Free energy of the spin-½ compass–Heisenberg model on the triangular lattice at T = 8

The infinite triangular lattice has a site at each integer (x,y). Sites that differ by (1,0) share a bond of type 1, that differ by (0,1) share a bond of type 2, and those that differ by (1,−1) share a bond of type 3. Each site has Pauli matrices X, Y, Z, and H is the sum of 3 XᵢXⱼ + YᵢYⱼ + ZᵢZⱼ over bonds of type 1, XᵢXⱼ + 3 YᵢYⱼ + ZᵢZⱼ over bonds of type 2 and XᵢXⱼ + YᵢYⱼ + 3 ZᵢZⱼ over bonds of type 3. Bound f = −T ln tr e^(−H/T) per site.

Bounds are rounded outwards (lower ones down, upper ones up). Gaps and their scale Δ come from the printed numbers, and Δ is rounded up.

Cover the lattice with copies of a tile of N sites. The product of their Gibbs states gives Nf ≤ −T ln tr e^(−H_tile/T) + ⟨cut bonds⟩ (Gibbs–Bogoliubov). For a lower bound, put bonds related by H's symmetries in one class, and divide each coupling in the tile by the share of its class that the tiles keep. H is then the mean of that tiling's symmetric images, and as f is concave in H, Nf is at least the scaled tile's free energy.

The tile 1 = (0,−1), 2 = (0,0), repeated by (1,0) and (0,2), has these levels.
even number of ↓: on ↑↑, ↓↓, [1, −2; −2, 1] gives −1, 3
odd number of ↓: on ↑↓, ↓↑, [−1, 4; 4, −1] gives −5, 3
The trace is e^(5/8) + e^(1/8) + 2e^(−3/8) ≈ 4.376, and the cut bonds average zero, so f ≤ −5.9045. Scaling 1–2 by 6 makes the trace e^(15/4) + e^(3/4) + 2e^(−9/4) ≈ 44.8489, so f ≥ −15.2132.

The tile 1 = (0,0), 2 = (1,0), 3 = (0,1), repeated by (3,0) and (1,1), has these levels.
even number of ↓: on ↑↑↑, ↑↓↓, ↓↑↓, ↓↓↑, [5, 0, −2, 2; 0, 1, 4, 4; −2, 4, −3, 2; 2, 4, 2, −3] gives −√33 (×2), √33 (×2)
odd number of ↓: on ↑↑↓, ↑↓↑, ↓↑↑, ↓↓↓, [−3, 2, 4, 2; 2, −3, 4, −2; 4, 4, 1, 0; 2, −2, 0, 5] gives −√33 (×2), √33 (×2)
The trace is 4e^(0.718070) + 4e^(−0.71807) ≈ 10.1527, so f ≤ −6.1806. Scaling 1–2, 1–3, 2–3 by 3 makes the trace 4e^(2.15421) + 4e^(−2.154) ≈ 34.948, so f ≥ −9.4770.

The tile 1 = (0,−1), 2 = (1,−1), 3 = (−1,0), 4 = (0,0), repeated by (2,0) and (0,2), has these levels.
even number of ↓: −1 − 8√2, 1 − 2√17 (×2), −1 − 4√2, −1 + 4√2, 1 + 2√17 (×2), −1 + 8√2
odd number of ↓: 1 − 2√17, −1 − 4√2, −5, −1 (×2), −1 + 4√2, 7, 1 + 2√17
The trace is e^(1.54) + 3e^(0.91) + 2e^(0.83) + e^(5/8) + 2e^(1/8) + … ≈ 23.568, so f ≤ −6.3197. Scaling 1–2, 1–3, 1–4, 2–4, 3–4 by 12/5 makes the trace e^(3.6941) + 3e^(2.174) + 2e^(1.997) + e^(3/2) + 2e^(3/10) + … ≈ 89.35, so f ≥ −8.9852.

These are the bounds from the most compact tiles found, with times that leave out that search.
N | bonds kept | f ≥ | f ≤ | time
2 | 1 of 6 | −15.2132 | −5.9045 | <0.01 s
3 | 3 of 9 | −9.4770 | −6.1806 | <0.01 s
4 | 5 of 12 | −8.9852 | −6.3197 | <0.01 s
5 | 7 of 15 | −8.6567 | −6.4008 | <0.01 s
6 | 9 of 18 | −8.4991 | −6.4552 | 0.01 s
7 | 12 of 21 | −8.1679 | −6.5627 | 0.02 s
8 | 14 of 24 | −8.1281 | −6.5823 | 0.03 s
9 | 16 of 27 | −8.0981 | −6.5975 | 0.1 s
10 | 19 of 30 | −7.9597 | −6.6589 | 0.4 s

Now order the sites by y, then x. Give each a shield, a few earlier sites, and let h be its bonds to earlier sites. By strong subadditivity, f is at least the mean over sites of ⟨h⟩ − T[S(site and shield) − S(shield)]. Each term alone is at least −T ln λmax(R), where R is e^(−h/T) traced over the site.
(0,0) has the earlier neighbours (−1,0), (1,−1), (0,−1), and R has eigenvalues 2.290 (×4), 2.882 (×4). Its shield then grows by (2,−1), (3,−1), (−2,0).
So −8 ln(2.882) gives f ≥ −8.47. The Markov entropy decomposition instead minimizes that mean over density matrices that agree wherever their images under H's symmetries overlap, with shields grown to k sites. Its gap to the best tiling's f ≤ −6.6589 is given relative to Δ = 1.75, the most that the best lower bound lets f lie below −T ln 2.
k | unknown averages | f ≥ | gap/Δ | time
3 | 12 | −7.3701 | 41% | 0.04 s
4 | 95 | −7.2997 | 37% | 0.2 s
5 | 454 | −7.2933 | 36% | 2 s
6 | 1570 | −7.2887 | 36% | 110 s

These are some uncertified averages in the density matrices that attain those bounds, with a dash where none of them holds the sites.
average | k = 3 | k = 4 | k = 6
⟨XX⟩ on (0,0), (1,0) | −0.286 | −0.289 | −0.289
⟨YY⟩ on (0,0), (1,0) | −0.106 | −0.086 | −0.081
⟨XX⟩ on (0,0), (2,−1) | 0.237 | 0.073 | 0.052
⟨XX⟩ on (−1,0), (2,−1) | – | −0.198 | −0.092
⟨XX⟩ on (0,−1), (2,−1) | – | 0.109 | 0.093

With translations as the only lattice symmetry, k = 4 gives −7.3201. For comparison, the high-temperature series −T ln 2 − (33/2)T⁻¹ + 9T⁻² + (899/4)T⁻³ is no bound. It is set beside the bounds on f here.
T | k = 4 ≥ | tiles ≤ | series
32 | −22.685 | −22.501 | −22.681
16 | −12.061 | −11.708 | −12.032
8 | −7.300 | −6.658 | −7.028
4 | −5.560 | −4.523 | −2.823
2 | −5.161 | −3.731 | 20.707